Which types of cubic operator raise the lower bound

Example 1: phosphine borane with its P–H6, P–H7 and P–H8 bonds stretched to 2.20 Å, in 6-31G*

Phosphine borane (BH₆P, SMILES [BH3-][PH3+]), with its P–H6, P–H7 and P–H8 bonds stretched from 1.39 to 2.20 Å. Its nuclei are fixed at these points, in Å:
B 0 1.414 0
P 0 −0.492 0
H3 −0.576 1.717 −0.998
H4 −0.576 1.717 0.998
H5 1.152 1.717 0
H6 0.946 −1.614 −1.639
H7 0.946 −1.614 1.639
H8 −1.892 −1.614 0
We keep 14 electrons in 38 localized RHF/6-31G* orbitals, and freeze 12 core electrons. Filled in Hartree–Fock: 1 = σ(B–P), 2 = σ(B–H3), 3 = σ(B–H4), 4 = σ(B–H5), 5 = σ(P–H6), 6 = σ(P–H7), 7 = σ(P–H8). Empty: 8 = σ*(B–P), 9 = σ*(B–H3), 10 = σ*(B–H4), 11 = σ*(B–H5), 12 = σ*(P–H6), 13 = σ*(P–H7), 14 = σ*(P–H8). Outer (empty, and beyond the valence shells): 15–23 = s, px, py, pz, dxy, dyz, dz², dxz, dx²−y² on B; 24–32 = s, px, py, pz, dxy, dyz, dz², dxz, dx²−y² on P; 33 = s on H3; 34 = s on H4; 35 = s on H5; 36 = s on H6; 37 = s on H7; 38 = s on H8.

H is the Hamiltonian in these orbitals, defined by its integrals rounded to doubles, and E₀ is its lowest singlet energy, in this finite basis and not the continuum. Energies are in millihartree, measured from the Hartree–Fock energy, rounded to −368.52838 hartree. Hartree–Fock means the solution that our iterations reach, which need not be the lowest. Bounds are proved, rounding errors included, and other numbers are only computed. The bounds are rounded outwards, and the windows between them come from the printed numbers, as do percentages. A solve can stop short of its optimum, usually by under 0.1 millihartree, so two solves of the same program can differ slightly.

A lower bound L comes from a semidefinite program that writes H − L as a sum of squares, plus terms that vanish at this electron number and spin. The P, Q and G conditions supply the squares O†O in which O is a sum of terms a_p a_q (P), of terms a†_p a†_q (Q), or of terms a†_p a_q and a constant (G). The T2′ condition supplies (C + u)†(C + u) + (C + v)(C + v)†, whose three-body parts cancel. Here C is a sum of cubic terms a†_p a_q a_r, and u and v are sums of single annihilators. We use the doublet part of T2′, in which C has spin ½ and is a sum of terms E_pq a_r, where E_pq = a†_p↑ a_q↑ + a†_p↓ a_q↓. The dual program minimizes the energy over one- and two-electron density matrices that give the vanishing terms a zero mean and no allowed square a negative one. No real state need have these relaxed density matrices. A square's mean is a quadratic form in its coefficients, so each condition says that this form's matrix has no negative eigenvalue. To write it, we normal-order the terms with respect to Hartree–Fock, and count distinct products of spin-orbital operators as orthonormal.

An upper bound comes from a trial state, for which we try two or more choices of orbitals and starting point, suggested by a rough solve with T2′, and keep the most promising. Apart from the bound, we compute the state's second-order perturbation correction, from a random sample of its terms if there are too many to sum.

A selected-CI trial state of about 1 million determinants in localized orbitals gives E₀ ≤ −322.6, and second-order perturbation theory would lower its energy by 11.2. P, Q and G give E₀ ≥ −427.9, so the window between the bounds is 105.3 wide.

The whole T2′ matrix has rows for 38³ = 54872 index triples pqr. It gives E₀ ≥ −340.9, a window of 18.3. We now build it up by type, with u and v ranging over all orbitals. We sort the orbitals into classes: b = 2–7 (filled bonds to H); B = 9–14 (empty antibonds to H); f = 1 (other filled); e = 8, 15–38 (other empty). A pattern such as e†be stands for the terms a†_p a_q a_r with p in e, one of q and r in b and the other in e, and ∗ is any orbital. Each round tries adding each of several patterns, and keeps the one that gains most. We stop after 11 rounds, or sooner if we have 94% of the whole matrix's gain or fewer than three candidates.

Before trying a change, we find the lowest and the fifth-lowest eigenvalue of the enlarged T2′ matrix at the present relaxed density matrices, in thousandths. A negative eigenvalue is a violation, and any above −0.05 is shown as 0.

We consider the patterns with at most one ∗. A round's candidates are those that hold under 45% of all triples and would add something, counting as one any that would add the same triples. If that makes 20 or more, we cut them down to those that would add at least 10% to our triples, or at least 2% of all triples. If there are more than twelve candidates, we make a quick estimate of the lowest eigenvalue with each, and try the seven with the lowest estimates, and four others at random.

Round 1. We try 11 of the 65 candidates.
pattern | new triples | lowest eigenvalue | fifth
b†b∗ | 2520 | −18.5 | −9.3
b†B∗ | 2520 | −18.1 | −9.5
b†e∗ | 7650 | −10.7 | 0
B†bb | 216 | −14.8 | 0
B†b∗ | 2520 | −23.1 | −8.0
B†ee | 3750 | 0 | 0
e†B∗ | 10500 | −1.2 | −1.0
e†ff | 25 | 0 | 0
∗†bb | 1368 | −27.6 | −6.7
∗†bB | 2736 | −13.3 | −7.4
∗†BB | 1368 | −4.7 | 0
Gains (here and below, from the unrounded bounds), largest first: ∗†bb 6.5, b†B∗ 2.0, B†b∗ 1.8, b†b∗ 1.2, ∗†bB 1.1, b†e∗ 0.68, e†B∗ 0.60, B†bb 0.28, ∗†BB 0.08, B†ee 0.00, e†ff 0.00.
We add ∗†bb, which makes 1368 triples and gives E₀ ≥ −421.4, a window of 98.8.

Round 2, with ∗†bb. We try 11 of the 45 candidates.
pattern | new triples | lowest eigenvalue | fifth
b†b∗ | 2304 | −18.1 | −9.3
b†B∗ | 2520 | −25.4 | −15.1
b†e∗ | 7650 | −20.6 | −6.9
B†b∗ | 2304 | −17.7 | −11.5
B†B∗ | 2520 | −21.9 | −11.1
e†be | 7500 | −4.6 | −2.7
e†b∗ | 9600 | −12.4 | −6.0
e†Be | 7500 | −7.9 | −3.5
∗†bB | 2736 | −22.0 | −13.7
∗†bf | 456 | −18.0 | −7.1
∗†BB | 1368 | −17.1 | −10.7
Gains, largest first: e†b∗ 11.8, ∗†bf 10.1, ∗†bB 8.8, B†b∗ 8.5, b†B∗ 7.6, b†e∗ 5.5, B†B∗ 5.3, b†b∗ 5.2, e†Be 4.2, e†be 3.5, ∗†BB 2.7.
We add e†b∗, which makes 10968 triples and gives E₀ ≥ −409.6, a window of 87.0.

Round 3, with ∗†bb and e†b∗. We try 11 of the 23 candidates.
pattern | new triples | lowest eigenvalue | fifth
b†b∗ | 2304 | −17.1 | −7.7
b†B∗ | 2520 | −25.8 | −14.7
b†e∗ | 7650 | −16.8 | −4.1
B†be | 1800 | −3.4 | −1.9
B†b∗ | 2304 | −17.7 | −10.6
B†B∗ | 2520 | −24.4 | −11.0
e†fe | 1250 | −5.7 | −0.5
e†f∗ | 1575 | −6.4 | −2.3
e†ee | 15625 | −3.1 | −1.5
∗†BB | 1368 | −14.4 | −9.6
∗†Be | 11400 | −14.0 | −5.1
Gains, largest first: B†b∗ 16.5, b†B∗ 13.8, B†B∗ 10.9, b†b∗ 8.5, ∗†Be 8.3, ∗†BB 6.6, b†e∗ 6.5, e†f∗ 5.0, e†ee 3.5, B†be 2.6, e†fe 2.1.
We add B†b∗, which makes 13272 triples and gives E₀ ≥ −393.0, a window of 70.4.

Round 4, with ∗†bb, e†b∗ and B†b∗. We try 11 of the 21 candidates.
pattern | new triples | lowest eigenvalue | fifth
b†b∗ | 2304 | −22.2 | −8.0
b†Be | 1800 | −4.2 | −0.8
b†B∗ | 2520 | −18.0 | −9.8
b†e∗ | 7650 | −14.3 | −3.4
B†B∗ | 2088 | −12.4 | −7.3
B†e∗ | 5850 | −6.2 | −2.6
e†Be | 7500 | −5.6 | −2.7
e†B∗ | 8700 | −7.2 | −4.1
e†f∗ | 1575 | −8.0 | −2.6
∗†BB | 1368 | −11.8 | −8.7
∗†Be | 11400 | −12.5 | −5.5
Gains, largest first: b†b∗ 12.6, b†B∗ 10.9, e†f∗ 10.3, e†B∗ 9.5, ∗†Be 9.3, b†e∗ 8.1, ∗†BB 6.7, B†B∗ 6.3, e†Be 5.2, B†e∗ 4.7, b†Be 2.1.
We add b†b∗, which makes 15576 triples and gives E₀ ≥ −380.4, a window of 57.8.

Round 5, with ∗†bb, e†b∗, B†b∗ and b†b∗. We try 11 of the 18 candidates.
pattern | new triples | lowest eigenvalue | fifth
b†Be | 1800 | −4.8 | −0.4
b†B∗ | 2088 | −8.1 | −1.8
B†B∗ | 2088 | −12.0 | −3.0
B†ee | 3750 | −0.9 | −0.3
B†e∗ | 5850 | −7.1 | −1.6
f†e∗ | 1275 | −7.0 | −0.8
e†B∗ | 8700 | −5.3 | −3.0
e†ee | 15625 | −2.6 | −1.5
∗†BB | 1368 | −7.4 | −2.6
∗†Be | 11400 | −12.9 | −3.2
∗†ee | 23750 | −7.7 | −2.3
Gains, largest first: ∗†Be 9.9, e†B∗ 9.2, ∗†ee 9.2, e†ee 7.1, b†B∗ 6.1, B†B∗ 5.8, ∗†BB 5.5, B†e∗ 4.9, f†e∗ 4.4, b†Be 2.7, B†ee 1.2.
We add ∗†Be, which makes 26976 triples and gives E₀ ≥ −370.5, a window of 47.9.

Round 6, with ∗†bb, e†b∗, B†b∗, b†b∗ and ∗†Be.
pattern | new triples | lowest eigenvalue | fifth
b†ee | 3750 | −1.7 | −0.4
b†e∗ | 4050 | −1.8 | −0.8
B†ee | 3750 | −1.2 | −0.1
B†e∗ | 4050 | −2.2 | −0.6
e†B∗ | 1200 | −3.0 | −1.3
e†fe | 1250 | −2.8 | −0.5
e†f∗ | 1575 | −3.4 | −2.2
e†ee | 15625 | −2.6 | −1.5
∗†BB | 1368 | −8.7 | −2.1
∗†fe | 1900 | −3.5 | −1.3
∗†ee | 23750 | −10.1 | −2.0
Gains, largest first: ∗†ee 11.9, e†f∗ 10.4, e†ee 8.1, ∗†BB 7.0, ∗†fe 5.8, e†B∗ 3.8, b†e∗ 3.2, e†fe 3.1, b†ee 2.3, B†e∗ 2.2, B†ee 0.98.
We add ∗†ee, which makes 50726 triples and gives E₀ ≥ −358.6, a window of 36.0.

Round 7, with ∗†bb, e†b∗, B†b∗, b†b∗, ∗†Be and ∗†ee.
pattern | new triples | lowest eigenvalue | fifth
e†B∗ | 1200 | −1.2 | −0.5
e†fe | 1250 | −0.5 | −0.2
e†f∗ | 1575 | −1.0 | −0.6
∗†BB | 1368 | −12.6 | −2.6
∗†fe | 1900 | −1.4 | −0.7
Gains, largest first: ∗†BB 9.1, e†f∗ 3.9, ∗†fe 3.7, e†B∗ 3.0, e†fe 1.5.
We add ∗†BB, which makes 52094 triples and gives E₀ ≥ −349.5, a window of 26.9.

Round 8, with ∗†bb, e†b∗, B†b∗, b†b∗, ∗†Be, ∗†ee and ∗†BB.
pattern | new triples | lowest eigenvalue | fifth
e†fe | 1250 | −0.6 | −0.1
e†f∗ | 1575 | −0.8 | −0.4
∗†fe | 1900 | −0.8 | −0.5
Gains, largest first: e†f∗ 3.0, ∗†fe 2.5, e†fe 1.1.
We add e†f∗, which makes 53669 triples and gives E₀ ≥ −346.5, a window of 23.9.

So 98% of the triples gain 81.4 of the possible 87.0, or 94%.

Example 2: H₇⁻ as a centred hexagon with edges of 1.55 Å (singlet), in 6-311G

The definitions and methods carry over from above, with every symbol now referring to this example.

H₇⁻, as a centred hexagon (centre last) with edges of 1.55 Å. Its nuclei are fixed at these points, in Å:
H1 1.55 0 0
H2 0.775 1.342 0
H3 −0.775 1.342 0
H4 −1.55 0 0
H5 −0.775 −1.342 0
H6 0.775 −1.342 0
H7 0 0 0
We keep all 8 electrons in 21 localized RHF/6-311G orbitals. Filled in Hartree–Fock: 1 = σ(H2–H1–H6), 2 = σ(H2–H3–H4), 3 = σ(H4–H5–H6), 4 = s(H7). Empty: 5 = σ*(H2–H1–H6), 6 = σ*(H2–H3–H4), 7 = σ*(H4–H5–H6). Outer (empty, and beyond the valence shells): 8–9 = s, s′ on H1; 10–11 = s, s′ on H2; 12–13 = s, s′ on H3; 14–15 = s, s′ on H4; 16–17 = s, s′ on H5; 18–19 = s, s′ on H6; 20–21 = s, s′ on H7.

Energies are in millihartree, measured from the Hartree–Fock energy, rounded to −3.32621 hartree.

A selected-CI trial state of about 1.4 million determinants in natural orbitals gives E₀ ≤ −296.5, and second-order perturbation theory would lower its energy by less than 0.01. P, Q and G give E₀ ≥ −361.8, so the window between the bounds is 65.3 wide.

The whole T2′ matrix has rows for 21³ = 9261 index triples pqr. It gives E₀ ≥ −309.5, a window of 13.0. We now build it up by type, with u and v ranging over all orbitals. We sort the orbitals into classes: n = 4 (filled, on one atom); f = 1–3 (other filled); e = 5–7 (empty valence); o = 8–21 (outer). A pattern such as o†no stands for the terms a†_p a_q a_r with p in o, one of q and r in n and the other in o, and ∗ is any orbital. Each round tries adding each of several patterns, and keeps the one that gains most per new triple.

We consider the patterns with at most one ∗. If there are more than twelve candidates, we make a quick estimate of the lowest eigenvalue with each, and try the seven with the lowest ratio of that to (new triples)^0.6, and four others at random.

Round 1. We try 11 of the 65 candidates.
pattern | new triples | lowest eigenvalue | fifth
f†nf | 18 | −8.3 | 0
f†fe | 54 | −12.8 | −7.1
f†f∗ | 351 | −36.7 | −14.4
e†n∗ | 123 | −19.9 | 0
e†f∗ | 351 | −25.5 | −3.4
e†eo | 252 | 0 | 0
e†oo | 588 | 0 | 0
o†ff | 126 | 0 | 0
∗†nf | 126 | −12.2 | −3.7
∗†fe | 378 | −33.9 | −23.3
∗†fo | 1764 | 0 | 0
Gains (here and below, from the unrounded bounds), largest first: ∗†fe 4.1, f†f∗ 2.6, e†f∗ 1.3, f†fe 0.47, e†n∗ 0.38, ∗†nf 0.37, f†nf 0.07, e†eo 0.00, e†oo 0.00, o†ff 0.00, ∗†fo 0.00.
We add ∗†fe, which makes 378 triples and gives E₀ ≥ −357.7, a window of 61.2.

Round 2, with ∗†fe. We try 11 of the 42 candidates.
pattern | new triples | lowest eigenvalue | fifth
n†n∗ | 41 | −14.8 | −0.5
n†fo | 84 | −3.0 | −0.3
n†o∗ | 392 | −6.6 | −1.3
f†e∗ | 297 | −35.5 | −8.8
e†n∗ | 123 | −16.8 | −3.3
e†f∗ | 297 | −37.0 | −9.5
o†ee | 126 | −4.8 | −1.5
∗†nf | 126 | −15.5 | −10.4
∗†ne | 126 | −17.7 | −6.9
∗†ff | 189 | −33.4 | −13.0
∗†ee | 189 | −24.0 | −8.3
Gains, largest first: ∗†ff 7.1, f†e∗ 7.0, e†f∗ 5.7, ∗†ee 4.3, ∗†ne 3.6, n†n∗ 2.4, ∗†nf 2.1, e†n∗ 1.3, n†o∗ 0.76, o†ee 0.44, n†fo 0.15.
We add n†n∗, which makes 419 triples and gives E₀ ≥ −355.3, a window of 58.8.

Round 3, with ∗†fe and n†n∗. We try 11 of the 41 candidates.
pattern | new triples | lowest eigenvalue | fifth
n†o∗ | 364 | −6.7 | −1.6
f†n∗ | 123 | −15.8 | −8.2
f†eo | 252 | −6.4 | −1.9
f†e∗ | 297 | −31.3 | −10.1
e†n∗ | 123 | −16.6 | −3.5
e†f∗ | 297 | −35.3 | −8.6
o†ff | 126 | −3.0 | −0.4
o†eo | 1176 | −5.4 | −1.8
∗†ne | 120 | −16.4 | −4.5
∗†ff | 189 | −32.3 | −13.4
∗†ee | 189 | −23.5 | −13.6
Gains, largest first: f†e∗ 8.9, ∗†ff 8.1, ∗†ee 6.9, e†f∗ 6.6, f†n∗ 3.3, ∗†ne 2.8, n†o∗ 2.0, e†n∗ 1.9, o†eo 1.5, f†eo 1.4, o†ff 0.34.
We add ∗†ff, which makes 608 triples and gives E₀ ≥ −347.2, a window of 50.7.

Round 4, with ∗†fe, n†n∗ and ∗†ff. We try 11 of the 38 candidates.
pattern | new triples | lowest eigenvalue | fifth
n†e∗ | 93 | −10.3 | −1.9
f†n∗ | 123 | −12.6 | −9.4
f†f∗ | 270 | −16.1 | −2.9
f†e∗ | 297 | −35.6 | −10.8
e†n∗ | 123 | −9.7 | −7.8
e†eo | 252 | −5.7 | −1.0
e†e∗ | 297 | −15.5 | −7.9
o†f∗ | 1260 | −5.3 | −3.2
∗†nf | 120 | −13.9 | −8.7
∗†ne | 120 | −10.1 | −8.6
∗†ee | 189 | −32.1 | −9.6
Gains, largest first: ∗†ee 10.9, f†e∗ 8.3, e†e∗ 7.2, ∗†nf 3.8, ∗†ne 3.7, f†n∗ 3.4, o†f∗ 3.4, e†n∗ 3.2, f†f∗ 3.1, e†eo 2.1, n†e∗ 1.9.
We add ∗†ee, which makes 797 triples and gives E₀ ≥ −336.3, a window of 39.8.

Round 5, with ∗†fe, n†n∗, ∗†ff and ∗†ee. We try 11 of the 35 candidates.
pattern | new triples | lowest eigenvalue | fifth
f†fo | 252 | −4.0 | −1.0
f†e∗ | 270 | −13.2 | −4.7
e†n∗ | 123 | −9.7 | −2.4
e†e∗ | 270 | −11.8 | −3.1
o†nf | 84 | −5.6 | −0.5
o†ne | 84 | −5.3 | −0.9
o†no | 392 | −3.9 | −0.8
o†oo | 2744 | −3.3 | −0.5
∗†nf | 120 | −7.8 | −2.6
∗†ne | 120 | −9.0 | −2.0
∗†no | 560 | −5.1 | −1.4
Gains, largest first: e†e∗ 6.1, f†e∗ 5.5, ∗†nf 4.2, e†n∗ 4.1, ∗†ne 3.7, ∗†no 3.7, o†no 2.6, o†oo 2.2, f†fo 1.9, o†nf 1.7, o†ne 1.1.
We add ∗†nf, which makes 917 triples and gives E₀ ≥ −332.1, a window of 35.6.

Round 6, with ∗†fe, n†n∗, ∗†ff, ∗†ee and ∗†nf. We try 11 of the 25 candidates.
pattern | new triples | lowest eigenvalue | fifth
n†o∗ | 364 | −5.7 | −2.0
f†n∗ | 105 | −4.9 | −2.4
f†eo | 252 | −9.9 | −4.1
f†e∗ | 270 | −12.6 | −5.2
e†n∗ | 105 | −5.2 | −1.5
e†eo | 252 | −7.5 | −1.7
e†e∗ | 270 | −10.1 | −3.5
e†oo | 588 | −0.8 | −0.1
o†n∗ | 490 | −5.2 | −3.4
o†e∗ | 1260 | −6.5 | −4.3
∗†ne | 120 | −7.3 | −4.0
Gains, largest first: e†e∗ 6.1, f†e∗ 5.5, o†e∗ 5.2, f†eo 4.6, e†eo 4.4, ∗†ne 4.2, o†n∗ 3.9, e†n∗ 3.0, n†o∗ 2.5, f†n∗ 2.5, e†oo 0.57.
We add ∗†ne, which makes 1037 triples and gives E₀ ≥ −327.9, a window of 31.4.

Round 7, with ∗†fe, n†n∗, ∗†ff, ∗†ee, ∗†nf and ∗†ne. We try 11 of the 19 candidates.
pattern | new triples | lowest eigenvalue | fifth
n†oo | 196 | −2.7 | −0.1
n†o∗ | 364 | −4.9 | −1.4
f†fo | 252 | −2.3 | −1.2
f†eo | 252 | −8.8 | −3.8
f†o∗ | 1176 | −13.3 | −5.7
e†fo | 252 | −5.5 | −1.5
e†eo | 252 | −5.5 | −4.7
e†o∗ | 1176 | −8.9 | −7.7
o†eo | 1176 | −5.0 | −2.7
∗†fo | 1764 | −9.9 | −3.8
∗†eo | 1764 | −14.5 | −6.7
Gains, largest first: ∗†eo 9.7, ∗†fo 9.5, f†o∗ 8.0, e†o∗ 6.9, f†eo 4.2, e†eo 3.9, o†eo 3.8, e†fo 3.5, n†o∗ 1.9, f†fo 1.4, n†oo 0.91.
We add f†eo, which makes 1289 triples and gives E₀ ≥ −323.7, a window of 27.2.

Round 8, with ∗†fe, n†n∗, ∗†ff, ∗†ee, ∗†nf, ∗†ne and f†eo. We try 11 of the 18 candidates.
pattern | new triples | lowest eigenvalue | fifth
n†o∗ | 364 | −4.6 | −1.4
f†fo | 252 | −2.3 | −1.5
f†oo | 588 | −3.0 | −0.2
f†o∗ | 924 | −5.4 | −1.7
e†fo | 252 | −3.2 | −1.2
e†eo | 252 | −4.6 | −4.0
e†oo | 588 | −0.7 | −0.1
e†o∗ | 1176 | −8.9 | −5.8
o†eo | 1176 | −4.4 | −2.6
∗†fo | 1764 | −7.5 | −3.1
∗†oo | 4116 | −5.9 | −0.9
Gains, largest first: ∗†fo 7.4, e†o∗ 5.2, f†o∗ 3.7, o†eo 3.6, ∗†oo 3.6, e†eo 3.2, e†fo 2.2, n†o∗ 1.9, f†oo 1.7, f†fo 1.6, e†oo 0.55.
We add e†eo, which makes 1541 triples and gives E₀ ≥ −320.5, a window of 24.0.

Round 9, with ∗†fe, n†n∗, ∗†ff, ∗†ee, ∗†nf, ∗†ne, f†eo and e†eo. We try 11 of the 17 candidates.
pattern | new triples | lowest eigenvalue | fifth
n†oo | 196 | −2.5 | 0
n†o∗ | 364 | −3.5 | −1.2
f†fo | 252 | −1.9 | −1.3
f†oo | 588 | −2.9 | −0.1
f†o∗ | 924 | −5.1 | −1.5
e†fo | 252 | −1.3 | −0.9
e†o∗ | 924 | −2.0 | −1.6
o†n∗ | 406 | −2.4 | −0.8
o†eo | 1176 | −2.3 | −1.0
∗†no | 560 | −2.7 | −1.3
∗†oo | 4116 | −5.3 | −0.7
Gains, largest first: f†o∗ 3.8, ∗†oo 3.7, e†o∗ 2.0, ∗†no 2.0, o†eo 1.9, f†oo 1.8, n†o∗ 1.7, f†fo 1.4, o†n∗ 1.3, e†fo 1.2, n†oo 0.97.
We add f†fo, which makes 1793 triples and gives E₀ ≥ −319.1, a window of 22.6.

Round 10, with ∗†fe, n†n∗, ∗†ff, ∗†ee, ∗†nf, ∗†ne, f†eo, e†eo and f†fo. We try 11 of the 16 candidates.
pattern | new triples | lowest eigenvalue | fifth
n†oo | 196 | −2.3 | 0
n†o∗ | 364 | −2.9 | −0.9
f†oo | 588 | −3.0 | −0.1
f†o∗ | 672 | −3.2 | −0.2
e†fo | 252 | −1.0 | −0.8
e†oo | 588 | −0.6 | −0.1
e†o∗ | 924 | −1.8 | −1.6
o†no | 392 | −1.5 | −0.6
o†eo | 1176 | −2.3 | −0.9
∗†fo | 1512 | −4.3 | −1.3
∗†oo | 4116 | −5.1 | −0.5
Gains, largest first: ∗†fo 4.4, ∗†oo 3.8, f†o∗ 2.4, f†oo 2.2, e†o∗ 2.0, o†eo 1.9, n†o∗ 1.7, e†fo 1.2, n†oo 0.99, o†no 0.97, e†oo 0.57.
We add n†oo, which makes 1989 triples and gives E₀ ≥ −318.1, a window of 21.6.

Round 11, with ∗†fe, n†n∗, ∗†ff, ∗†ee, ∗†nf, ∗†ne, f†eo, e†eo, f†fo and n†oo. We try 11 of the 14 candidates.
pattern | new triples | lowest eigenvalue | fifth
f†oo | 588 | −2.4 | −0.1
f†o∗ | 672 | −2.5 | −0.2
e†fo | 252 | −1.0 | −0.8
e†oo | 588 | −0.6 | −0.1
e†o∗ | 924 | −1.8 | −1.6
o†no | 392 | −1.1 | −0.6
o†n∗ | 406 | −1.5 | −1.1
o†oo | 2744 | −1.1 | −0.2
∗†no | 560 | −1.3 | −1.0
∗†fo | 1512 | −4.1 | −1.3
∗†oo | 3920 | −3.3 | −0.5
Gains, largest first: ∗†fo 4.0, ∗†oo 2.8, f†o∗ 2.0, e†o∗ 2.0, f†oo 1.8, e†fo 1.2, o†oo 1.0, ∗†no 1.0, o†n∗ 0.94, o†no 0.69, e†oo 0.56.
We add e†fo, which makes 2241 triples and gives E₀ ≥ −316.9, a window of 20.4.

So 24% of the triples gain 44.9 of the possible 52.3, or 86%.

Example 3: hydrogen selenide, in 6-31G

The definitions and methods carry over from above, with every symbol now referring to this example.

Hydrogen selenide (H₂Se, SMILES [SeH2]). Its nuclei are fixed at these points, in Å:
Se 0 0 −0.056
H2 0 −1.028 0.949
H3 0 1.028 0.949
We keep 8 electrons in 17 localized RHF/6-31G orbitals, and freeze 28 core electrons. Filled in Hartree–Fock: 1 = sp(Se), 2 = px(Se), 3 = σ(Se–H2), 4 = σ(Se–H3). Empty: 5 = σ*(Se–H2), 6 = σ*(Se–H3). Outer (empty, and beyond the valence shells): 7–15 = s, px, py, pz, dxy, dyz, dz², dxz, dx²−y² on Se; 16 = s on H2; 17 = s on H3.

Energies are in millihartree, measured from the Hartree–Fock energy, rounded to −2400.61981 hartree.

A selected-CI trial state of about 100,000 determinants in natural orbitals gives E₀ ≤ −72.16, and second-order perturbation theory would lower its energy by less than 0.01. P, Q and G give E₀ ≥ −83.76, so the window between the bounds is 11.60 wide.

The whole T2′ matrix has rows for 17³ = 4913 index triples pqr. It gives E₀ ≥ −72.38, a window of 0.22. We now build it up by type, with u and v ranging over all orbitals. We sort the orbitals into classes: d = 11–15 (outer d or f); f = 1–4 (filled); e = 5, 6 (empty valence); o = 7–10, 16, 17 (other outer). A pattern such as o†do stands for the terms a†_p a_q a_r with p in o, one of q and r in d and the other in o, and ∗ is any orbital. Each round tries adding each of several patterns, and keeps the one that gains most.

We consider the patterns with at most one ∗. If there are more than twelve candidates, we make a quick estimate of the lowest eigenvalue with each, and try the seven with the lowest estimates, and four others at random.

Round 1. We try 11 of the 66 candidates.
pattern | new triples | lowest eigenvalue | fifth
f†dd | 100 | 0 | 0
f†d∗ | 580 | 0 | 0
f†f∗ | 480 | −3.3 | −1.9
f†e∗ | 256 | −2.3 | −0.7
e†fe | 32 | −2.1 | 0
e†f∗ | 240 | −2.7 | −1.4
e†e∗ | 128 | −2.2 | 0
o†f∗ | 720 | −1.5 | −0.9
∗†ff | 272 | −5.0 | −1.0
∗†fe | 272 | −2.7 | −1.6
∗†ee | 68 | 0 | 0
Gains (here and below, from the unrounded bounds), largest first: ∗†ff 4.1, f†f∗ 1.2, o†f∗ 0.54, f†e∗ 0.50, e†f∗ 0.48, ∗†fe 0.48, e†e∗ 0.11, e†fe 0.10, f†dd 0.00, f†d∗ 0.00, ∗†ee 0.00.
We add ∗†ff, which makes 272 triples and gives E₀ ≥ −79.66, a window of 7.50.

Round 2, with ∗†ff. We try 11 of the 57 candidates.
pattern | new triples | lowest eigenvalue | fifth
f†fe | 64 | −3.8 | −1.7
f†f∗ | 416 | −4.4 | −2.7
f†e∗ | 256 | −4.7 | −2.2
f†o∗ | 672 | −3.2 | −0.7
e†f∗ | 208 | −3.3 | −1.9
e†eo | 48 | −0.2 | −0.1
e†e∗ | 128 | −3.3 | −1.9
o†e∗ | 384 | −1.6 | −0.5
o†oo | 216 | −0.3 | −0.1
∗†df | 680 | −0.2 | −0.1
∗†fe | 272 | −4.2 | −2.5
Gains, largest first: ∗†fe 2.5, f†f∗ 2.0, f†e∗ 1.6, f†o∗ 1.5, f†fe 1.2, e†f∗ 1.2, o†e∗ 1.1, e†e∗ 0.94, ∗†df 0.29, o†oo 0.20, e†eo 0.19.
We add ∗†fe, which makes 544 triples and gives E₀ ≥ −77.19, a window of 5.03.

Round 3, with ∗†ff and ∗†fe. We try 11 of the 49 candidates.
pattern | new triples | lowest eigenvalue | fifth
d†d∗ | 725 | −0.1 | −0.1
f†de | 80 | −0.1 | 0
f†o∗ | 672 | −2.7 | −0.7
e†oo | 72 | −0.6 | 0
o†f∗ | 528 | −1.6 | −0.9
o†eo | 144 | −1.8 | −0.8
o†e∗ | 288 | −1.9 | −1.0
o†oo | 216 | −0.3 | −0.1
o†o∗ | 1008 | −1.9 | −1.2
∗†fo | 816 | −2.1 | −1.4
∗†eo | 408 | −2.0 | −1.1
Gains, largest first: ∗†fo 2.9, f†o∗ 2.2, o†o∗ 2.2, o†f∗ 1.8, ∗†eo 1.4, o†e∗ 1.0, o†eo 0.80, d†d∗ 0.27, o†oo 0.22, e†oo 0.11, f†de 0.03.
We add ∗†fo, which makes 1360 triples and gives E₀ ≥ −74.28, a window of 2.12.

Round 4, with ∗†ff, ∗†fe and ∗†fo. We try 11 of the 34 candidates.
pattern | new triples | lowest eigenvalue | fifth
d†dd | 125 | 0 | 0
d†de | 100 | −0.1 | 0
f†do | 240 | 0 | 0
f†e∗ | 192 | −1.2 | −0.4
f†o∗ | 480 | −0.9 | −0.3
o†eo | 144 | −0.5 | −0.1
o†e∗ | 288 | −0.6 | −0.3
o†o∗ | 720 | −0.6 | −0.3
∗†de | 340 | −0.1 | 0
∗†eo | 408 | −0.7 | −0.4
∗†oo | 612 | −0.3 | −0.1
Gains, largest first: f†e∗ 0.98, f†o∗ 0.71, ∗†eo 0.66, o†o∗ 0.45, o†e∗ 0.39, ∗†oo 0.36, o†eo 0.26, ∗†de 0.11, f†do 0.04, d†de 0.02, d†dd 0.00.
We add f†e∗, which makes 1552 triples and gives E₀ ≥ −73.30, a window of 1.14.

Round 5, with ∗†ff, ∗†fe, ∗†fo and f†e∗. We try 11 of the 33 candidates.
pattern | new triples | lowest eigenvalue | fifth
d†dd | 125 | 0 | 0
d†df | 200 | −0.1 | 0
d†de | 100 | 0 | 0
d†do | 300 | −0.1 | 0
d†d∗ | 725 | −0.1 | −0.1
d†e∗ | 240 | −0.1 | 0
d†o∗ | 600 | −0.2 | −0.1
f†d∗ | 500 | −0.1 | 0
f†o∗ | 384 | −0.4 | −0.1
o†d∗ | 870 | −0.1 | 0
o†e∗ | 288 | −0.1 | 0
Gains, largest first: f†o∗ 0.40, o†d∗ 0.17, d†d∗ 0.16, o†e∗ 0.16, f†d∗ 0.14, d†o∗ 0.13, d†do 0.06, d†e∗ 0.06, d†df 0.03, d†de 0.01, d†dd 0.00.
We add f†o∗, which makes 1936 triples and gives E₀ ≥ −72.90, a window of 0.74.

So 39% of the triples gain 10.86 of the possible 11.38, or 95%.

Example 4: selenoformaldehyde with its C–H3 and C–H4 bonds stretched to 2.25 Å, in 6-31G

The definitions and methods carry over from above, with every symbol now referring to this example.

Selenoformaldehyde (CH₂Se, SMILES C=[Se]), with its C–H3 and C–H4 bonds stretched from 1.08 to 2.25 Å. Its nuclei are fixed at these points, in Å:
C 0 0 1.35
Se 0 0 −0.388
H3 0 −1.908 2.542
H4 0 1.908 2.542
We keep 12 electrons in 25 localized RHF/6-31G orbitals, and freeze 30 core electrons. Filled in Hartree–Fock: 1 = s(C), 2 = σ(C–Se), 3 = πx(C–Se), 4 = σ(H3–C–H4), 5 = s(Se), 6 = py(Se). Empty: 7 = σ*(C–Se), 8 = πx*(C–Se), 9 = py(C) − py(Se) + s(H3) − s(H4), 10 = σ*(H3–C–H4). Outer (empty, and beyond the valence shells): 11–14 = s, px, py, pz on C; 15–23 = s, px, py, pz, dxy, dyz, dz², dxz, dx²−y² on Se; 24 = s on H3; 25 = s on H4.

Energies are in millihartree, measured from the Hartree–Fock energy, rounded to −2438.07518 hartree.

A selected-CI trial state of about 1 million determinants in natural orbitals gives E₀ ≤ −313.5, and second-order perturbation theory would lower its energy by 0.52. P, Q and G give E₀ ≥ −379.3, so the window between the bounds is 65.8 wide.

The whole T2′ matrix has rows for 25³ = 15625 index triples pqr. It gives E₀ ≥ −319.1, a window of 5.6. We now build it up by type, with u and v ranging over all orbitals. We sort the orbitals into classes: d = 19–23 (outer d or f); f = 1–6 (filled); e = 7–10 (empty valence); o = 11–18, 24, 25 (other outer). A pattern such as o†do stands for the terms a†_p a_q a_r with p in o, one of q and r in d and the other in o, and ∗ is any orbital. Each round tries adding each of several patterns, and keeps the one that gains most.

We consider the patterns with at most one ∗. If there are more than twelve candidates, we make a quick estimate of the lowest eigenvalue with each, and try the seven with the lowest estimates, and four others at random.

Round 1. We try 11 of the 66 candidates.
pattern | new triples | lowest eigenvalue | fifth
d†d∗ | 1125 | 0 | 0
f†f∗ | 1584 | −32.8 | −20.4
f†ee | 96 | −24.5 | 0
f†e∗ | 1104 | −42.8 | −17.5
e†f∗ | 1056 | −34.4 | −11.7
e†eo | 320 | 0 | 0
e†e∗ | 736 | −18.3 | −5.4
o†o∗ | 4000 | −1.9 | −0.7
∗†ff | 900 | −42.2 | −9.1
∗†fe | 1200 | −29.7 | −18.4
∗†ee | 400 | −30.0 | 0
Gains (here and below, from the unrounded bounds), largest first: f†e∗ 11.6, ∗†ff 9.2, f†f∗ 7.0, ∗†fe 6.3, e†f∗ 4.9, ∗†ee 3.1, f†ee 1.6, e†e∗ 1.5, o†o∗ 0.40, d†d∗ 0.00, e†eo 0.00.
We add f†e∗, which makes 1104 triples and gives E₀ ≥ −367.7, a window of 54.2.

Round 2, with f†e∗. We try 11 of the 58 candidates.
pattern | new triples | lowest eigenvalue | fifth
f†ff | 216 | −19.5 | −11.0
f†f∗ | 1296 | −22.1 | −13.4
f†oo | 600 | −7.7 | −3.8
e†f∗ | 1056 | −25.0 | −17.2
e†e∗ | 736 | −28.6 | −17.7
o†f∗ | 2640 | −8.3 | −6.3
o†oo | 1000 | −1.9 | −0.9
∗†dd | 625 | −0.3 | −0.1
∗†ff | 900 | −26.3 | −15.8
∗†fe | 912 | −15.9 | −9.9
∗†ee | 304 | −16.2 | −6.3
Gains, largest first: ∗†ff 15.0, e†f∗ 11.5, o†f∗ 11.5, e†e∗ 10.0, f†f∗ 8.4, f†ff 5.9, ∗†fe 5.8, f†oo 5.1, ∗†ee 4.0, o†oo 0.91, ∗†dd 0.14.
We add ∗†ff, which makes 2004 triples and gives E₀ ≥ −352.7, a window of 39.2.

Round 3, with f†e∗ and ∗†ff. We try 11 of the 47 candidates.
pattern | new triples | lowest eigenvalue | fifth
d†df | 300 | −0.1 | −0.1
e†d∗ | 900 | −0.3 | −0.1
e†f∗ | 912 | −12.6 | −9.2
e†e∗ | 736 | −18.9 | −12.8
e†oo | 400 | −1.1 | −0.6
o†fe | 480 | −5.6 | −2.2
o†f∗ | 2280 | −7.1 | −4.6
o†e∗ | 1840 | −7.3 | −3.6
∗†fe | 912 | −14.7 | −9.3
∗†fo | 3000 | −7.9 | −5.2
∗†ee | 304 | −10.0 | −5.3
Gains, largest first: ∗†fe 15.3, o†f∗ 12.6, e†e∗ 12.5, ∗†fo 11.7, e†f∗ 11.6, o†e∗ 8.9, o†fe 4.9, ∗†ee 4.1, e†oo 0.82, e†d∗ 0.28, d†df 0.18.
We add ∗†fe, which makes 2916 triples and gives E₀ ≥ −337.4, a window of 23.9.

Round 4, with f†e∗, ∗†ff and ∗†fe. We try 11 of the 42 candidates.
pattern | new triples | lowest eigenvalue | fifth
d†o∗ | 2000 | −0.8 | −0.3
f†oo | 600 | −3.8 | −2.1
f†o∗ | 1920 | −4.9 | −2.8
e†e∗ | 544 | −6.0 | −3.6
o†df | 600 | −0.8 | −0.2
o†fo | 1200 | −5.4 | −2.9
o†f∗ | 1800 | −5.4 | −3.0
o†o∗ | 4000 | −5.8 | −3.6
∗†de | 760 | −0.8 | −0.1
∗†fo | 3000 | −6.4 | −3.7
∗†ee | 304 | −5.8 | −3.8
Gains, largest first: ∗†fo 10.9, o†o∗ 10.4, o†f∗ 8.0, o†fo 7.7, f†o∗ 6.1, ∗†ee 4.2, f†oo 3.9, e†e∗ 2.9, d†o∗ 0.67, o†df 0.28, ∗†de 0.11.
We add ∗†fo, which makes 5916 triples and gives E₀ ≥ −326.6, a window of 13.1.

Round 5, with f†e∗, ∗†ff, ∗†fe and ∗†fo. We try 11 of the 31 candidates.
pattern | new triples | lowest eigenvalue | fifth
d†do | 500 | −0.1 | −0.1
d†oo | 500 | −0.1 | −0.1
d†o∗ | 1400 | −0.2 | −0.1
f†o∗ | 1200 | −0.8 | −0.2
e†e∗ | 544 | −4.7 | −2.3
o†eo | 800 | −1.1 | −0.5
o†e∗ | 1360 | −2.5 | −1.4
o†o∗ | 2800 | −1.3 | −0.7
∗†de | 760 | −0.1 | −0.1
∗†eo | 1520 | −1.8 | −0.9
∗†oo | 2500 | −0.9 | −0.5
Gains, largest first: o†e∗ 3.4, e†e∗ 3.0, ∗†eo 2.4, o†o∗ 2.2, ∗†oo 1.7, o†eo 1.5, f†o∗ 0.86, d†o∗ 0.22, ∗†de 0.07, d†oo 0.06, d†do 0.05.
We add o†e∗, which makes 7276 triples and gives E₀ ≥ −323.1, a window of 9.6.

Round 6, with f†e∗, ∗†ff, ∗†fe, ∗†fo and o†e∗. We try 11 of the 28 candidates.
pattern | new triples | lowest eigenvalue | fifth
d†do | 500 | −0.1 | −0.1
d†d∗ | 1125 | −0.2 | −0.1
d†eo | 400 | −0.1 | −0.1
d†e∗ | 680 | −0.2 | −0.1
d†oo | 500 | −0.1 | −0.1
d†o∗ | 1400 | −0.1 | −0.1
f†df | 360 | −0.1 | −0.1
f†do | 600 | −0.1 | −0.1
e†eo | 320 | −0.4 | −0.2
∗†df | 1500 | −0.2 | −0.1
∗†eo | 720 | −0.4 | −0.2
Gains, largest first: ∗†eo 0.85, e†eo 0.75, ∗†df 0.27, d†d∗ 0.13, d†e∗ 0.11, d†o∗ 0.10, f†do 0.09, d†eo 0.05, f†df 0.05, d†do 0.02, d†oo 0.02.
We add ∗†eo, which makes 7996 triples and gives E₀ ≥ −322.3, a window of 8.8.

So 51% of the triples gain 57.0 of the possible 60.2, or 95%.